Energy bounds for the spin-½ Heisenberg chain with correlated random bonds

An infinite chain has spins Sₙ of length ½ (ħ = 1). A bond of type A adds Sₙ·Sₙ₊₁ to H, and one of type B adds −0.5 Sₙ·Sₙ₊₁. The letters form a Markov chain: A follows A with probability 2/3, and follows B with probability 1. Bound the ground-state energy per site, e.

Bounds are rounded outwards (lower ones down, upper ones up). Gaps and percentages come from the printed numbers.

A and B have frequencies 3/4 and 1/4. Share each term equally among the windows of three spins that hold it. H is the sum of the windows' operators, so e is at least the mean of their lowest levels.

bonds | frequency | operator | lowest level
AA | 1/2 | 0.5 S₁·S₂ + 0.5 S₂·S₃ | −0.5
AB | 1/4 | 0.5 S₁·S₂ − 0.25 S₂·S₃ | −(1 + 2√7)/16 ≈ −0.39322
BA | 1/4 | −0.25 S₁·S₂ + 0.5 S₂·S₃ | −(1 + 2√7)/16 ≈ −0.39322

So e ≥ −0.4467.

On four spins equal shares give −0.4520. Shares may depend on the word, if they still add up along the chain. These optimized and rounded ones do better:

bonds | frequency | operator | lowest level
AAA | 1/3 | 0.3 S₁·S₂ + 0.4 S₂·S₃ + 0.3 S₃·S₄ | −(5 + 2√7)/20 ≈ −0.5146
AAB | 1/6 | 0.3 S₁·S₂ + 0.7 S₂·S₃ − 0.25 S₃·S₄ | −0.5815
ABA | 1/4 | 0 | 0
BAA | 1/6 | −0.25 S₁·S₂ + 0.7 S₂·S₃ + 0.3 S₃·S₄ | −0.5815
BAB | 1/12 | −0.25 S₁·S₂ + S₂·S₃ − 0.25 S₃·S₄ | −(1 + 2√7)/8 ≈ −0.7864

So e ≥ −0.4309.

On five spins equal shares give −0.4287. These optimized and rounded ones do better:

bonds | frequency | operator | lowest level
AAAA | 2/9 | 0.16 S₁·S₂ + 0.34 S₂·S₃ + 0.34 S₃·S₄ + 0.16 S₄·S₅ | −0.4672
AAAB | 1/9 | 0.16 S₁·S₂ + 0.48 S₂·S₃ + 0.82 S₃·S₄ − 0.24 S₄·S₅ | −0.8058
AABA | 1/6 | 0.02 S₁·S₂ + 0.02 S₄·S₅ | −0.03
ABAA | 1/6 | 0.02 S₁·S₂ − 0.02 S₂·S₃ + 0.02 S₄·S₅ | −(3 + 2√3)/200 ≈ −0.0323
ABAB | 1/12 | 0.02 S₁·S₂ − 0.14 S₂·S₃ + 0.48 S₃·S₄ − 0.12 S₄·S₅ | −0.3879
BAAA | 1/9 | −0.24 S₁·S₂ + 0.82 S₂·S₃ + 0.48 S₃·S₄ + 0.16 S₄·S₅ | −0.8058
BAAB | 1/18 | −0.24 S₁·S₂ + 0.96 S₂·S₃ + 0.96 S₃·S₄ − 0.24 S₄·S₅ | −(6 + 9√5)/25 ≈ −1.0450
BABA | 1/12 | −0.12 S₁·S₂ + 0.48 S₂·S₃ − 0.12 S₃·S₄ + 0.02 S₄·S₅ | −0.3859

So e ≥ −0.4159.

From above, cut the chain into blocks in symmetrized ground states, so that cut bonds average to zero. For example, open blocks have ground energies −0.750 for A, −0.125 for B, −1.616 for AAA, −1.094 for AAB, −1.521 for ABA and −0.866 for BAB. Cuts chosen from left to right, each after seeing the bonds of the longest allowed block and the next bond, give e ≤ −0.337 for blocks of up to 2 spins, −0.372 for 4, −0.385 for 6, −0.390 for 8 and −0.393 for 10.

In the optimized lower bounds below, each window may pass to the next any operator on their common spins, which can beat the shares printed above. A gap is the distance to −0.393, as a fraction of |e| ≈ 0.393.

spins | words | equal shares | gap | optimized | gap | time
3 | 3 | −0.4467 | 14% | −0.4467 | 14% | 0.06 s
4 | 5 | −0.4520 | 15% | −0.4306 | 9.6% | 0.1 s
5 | 8 | −0.4287 | 9.1% | −0.413 | 5.1% | 0.3 s
6 | 13 | −0.428 | 8.9% | −0.409 | 4.1% | 0.8 s
7 | 21 | −0.421 | 7.1% | −0.404 | 2.8% | 2 s

Hence −0.404 ≤ e ≤ −0.393. The lower bound comes from the optimized windows of seven spins in this table, by a separate certificate that is not printed. As an uncertified estimate, a matrix-product state on a typical sample of 1500 bonds has −0.398 per site, which suggests that roughly 45% of this gap is the upper bound's.